When does the tail 1/r⁶ − 1/r¹⁰ outside a hard core first bind in the s wave? Pointwise and averaged bounds

Take H = −∇² − g v(r) (ħ = 1, mass ½) in the continuum in three dimensions, with v(r) = 1/r⁶ − 1/r¹⁰ outside a hard core at r = 1, where the wavefunction vanishes. Bound states with ℓ = 0 appear at g = g₁, g₂, …. Write the radial function at zero energy as f/r, and bound g₁ by iterating from f₀ = 1. Compare the start 1 − 1/r, and the case of ℓ = 1.

Bounds are rounded outwards (lower ones down, upper ones up), and Temple's parameter ρ is rounded down. Errors and gaps come from the printed numbers.

Let h = Gf be the bounded solution of −h″ = v f with h(1) = 0. G has a positive kernel and eigenvalues 1/gⱼ, so g₁ lies between the extremes of f/Gf for any positive f (Collatz–Wielandt). Put fₙ₊₁ = Gfₙ.

v f₀ = 1/r⁶ − 1/r¹⁰
f₁ = 13/360 − 1/(20r⁴) + 1/(72r⁸)
f₀/f₁ has its minimum 1/(13/360) = 360/13 ≈ 27.692 at r = ∞, and diverges at r = 1. Indeed f₀ − (360/13)f₁ = z⁴(18 − 5z⁴)/13 ≥ 0, with z = 1/r.
v f₁ = 13/(360r⁶) − 31/(360r¹⁰) + 23/(360r¹⁴) − 1/(72r¹⁸)
f₂ = 55453/57283200 − 13/(7200r⁴) + 31/(25920r⁸) − 23/(56160r¹²) + 1/(19584r¹⁶)
f₁/f₂ has its minimum (13/360)/(55453/57283200) = 2068560/55453 ≈ 37.303 at r = ∞, and has its maximum, from the slopes, (4/45)/(784/447525) = 9945/196 ≈ 50.740 at r = 1. Indeed f₁ − (2068560/55453)f₂ = z⁴(1 − z⁴)(23094 − 17797z⁴ + 2535z⁸)/1330872 ≥ 0, with z = 1/r. Then f₃ and f₄ are found in the same way, but not written out.

G is symmetric, so aᵢ₊ⱼ = ∫₁^∞ v fᵢ fⱼ dr depends only on i + j, and each aₖ/aₖ₊₁ is a Rayleigh quotient above g₁.
a₀ = 1/5 − 1/9 = 4/45 ≈ 0.08888889
a₁ = 13/1800 − 31/3240 + 23/4680 − 1/1224 = 784/447525 ≈ 0.001751857, a₀/a₁ = 9945/196 ≈ 50.73980
a₂ = 5888/140970375 ≈ 0.00004176764, a₁/a₂ = 15435/368 ≈ 41.94293
a₃ ≈ 1.0199016×10⁻⁶, a₂/a₃ = 72966465/1781729 ≈ 40.95262
a₄ ≈ 2.5006732×10⁻⁸, a₃/a₄ ≈ 40.78508

Temple's inequality needs a number ρ ≤ g₂. Here Tr G = ∫₁^∞ r v (1 − 1/r) dr = 13/360 ≈ 0.036111, so g₁ ≤ a₁/a₂ ≤ 41.95 gives g₂ ≥ 1/(13/360 − 1/41.95) ≥ 81.4. With ρ = 81.4, g₁ ≥ (ρaₖ₊₁ − aₖ)/(ρaₖ₊₂ − aₖ₊₁) if the numerator is positive, and k = 0 gives about 0.0537123/0.00164803. The row for fₙ gives the extremes of fₙ₋₁/fₙ, and then Temple's lower and Rayleigh's upper bound from the unrounded moments up to a₂ₙ, each pair with its relative gap.

iterate | least ratio | greatest | gap/g₁ | Temple | Rayleigh | gap/g₁
f₁ | 27.6 | none | open | 32.5 | 42.0 | 23%
f₂ | 37.3 | 50.8 | 33% | 40.61 | 40.786 | 0.43%
f₃ | 39.95 | 42.0 | 5.0% | 40.7415 | 40.7477 | 0.015%
f₄ | 40.57 | 40.96 | 0.96% | 40.74597 | 40.746212 | 0.00059%

A validated node count gives 40.7461538 < g₁ < 40.7461539, and g₂ ≈ 206.0. Measured from the middle of that interval, the last step divided the least ratio's error by 4.5 and Rayleigh's by 27. Knowing g₂ ≥ 205 would raise Temple's bound at f₂ to 40.7434, and cut its error from 0.33% to 0.0068%.

Starting instead from f₀ = 1 − 1/r:
v f₀ = 1/r⁶ − 1/r⁷ − 1/r¹⁰ + 1/r¹¹
f₁ = 1/72 − 1/(20r⁴) + 1/(30r⁵) + 1/(72r⁸) − 1/(90r⁹)
f₀/f₁ has an interior minimum just above 38.2 at r ≈ 1.4, and has its maximum 1/(1/72) = 72 at r = ∞.
v f₁ = 1/(72r⁶) − 23/(360r¹⁰) + 1/(30r¹¹) + 23/(360r¹⁴) − 2/(45r¹⁵) − 1/(72r¹⁸) + 1/(90r¹⁹)
f₂ = 3373/10281600 − 1/(1440r⁴) + 23/(25920r⁸) − 1/(2700r⁹) − 23/(56160r¹²) + 1/(4095r¹³) + 1/(19584r¹⁶) − 1/(27540r¹⁷)
f₁/f₂ has an interior minimum just above 40.17 at r ≈ 1.2, and has its maximum (1/72)/(3373/10281600) = 142800/3373 ≈ 42.336 at r = ∞.
a₀ = 1/5 − 1/3 + 1/7 − 1/9 + 1/5 − 1/11 = 26/3465 ≈ 0.007503608
a₁ = 119563/654729075 ≈ 0.0001826145, a₀/a₁ = 4912830/119563 ≈ 41.08989
a₂ ≈ 4.476268×10⁻⁶, a₁/a₂ = 371243115/9099956 ≈ 40.79614
So a₁/a₂ gives g₁ ≤ 40.797, an error of 0.12% instead of 3.1%, and f₁/f₂ lies between 40.17 and 42.4, a gap of 5.5% instead of 33%.

For ℓ = 1, the radial function is f/r², −h″ + 2h′/r = v f with h(1) = 0, and aᵢ₊ⱼ = ∫₁^∞ v fᵢ fⱼ dr/r². From f₀ = 1:
v f₀ = 1/r⁶ − 1/r¹⁰
f₁ = 15/616 − 1/(28r⁴) + 1/(88r⁸)
f₀/f₁ has its minimum 1/(15/616) = 616/15 ≈ 41.067 at r = ∞, and diverges at r = 1. Indeed f₀ − (616/15)f₁ = z⁴(22 − 7z⁴)/15 ≥ 0, with z = 1/r.
v f₁ = 15/(616r⁶) − 37/(616r¹⁰) + 29/(616r¹⁴) − 1/(88r¹⁸)
f₂ = 266863/648869760 − 15/(17248r⁴) + 37/(54208r⁸) − 29/(110880r¹²) + 1/(26752r¹⁶)
f₁/f₂ has its minimum (15/616)/(266863/648869760) = 15800400/266863 ≈ 59.208 at r = ∞, and has its maximum, from the slopes, (4/77)/(944/1689765) = 21945/236 ≈ 92.987 at r = 1. Indeed f₁ − (15800400/266863)f₂ = z⁴(1 − z⁴)(33682 − 28335z⁴ + 4725z⁸)/2134904 ≥ 0, with z = 1/r.
a₀ = 1/7 − 1/11 = 4/77 ≈ 0.05194805
a₁ = 15/4312 − 37/6776 + 29/9240 − 1/1672 = 944/1689765 ≈ 0.0005586576, a₀/a₁ = 21945/236 ≈ 92.98729
a₂ ≈ 7.7085632×10⁻⁶, a₁/a₂ = 940401/12976 ≈ 72.47233
a₃ ≈ 1.1066464×10⁻⁷, a₂/a₃ ≈ 69.65697
a₄ ≈ 1.6025178×10⁻⁹, a₃/a₄ ≈ 69.05673
Tr G = 15/616 ≈ 0.024351 and g₁ ≤ a₁/a₂ ≤ 72.48 allow ρ = 94.7. Temple's quotient at f₂ is about (2.77138×10⁻⁶)/(4.10938×10⁻⁸), so the moments give 67.4 ≤ g₁ ≤ 69.06, while f₁/f₂ lies between 59.2 and 93.0. These gaps are 2.4% and 49% of the node count's g₁ ≈ 68.86.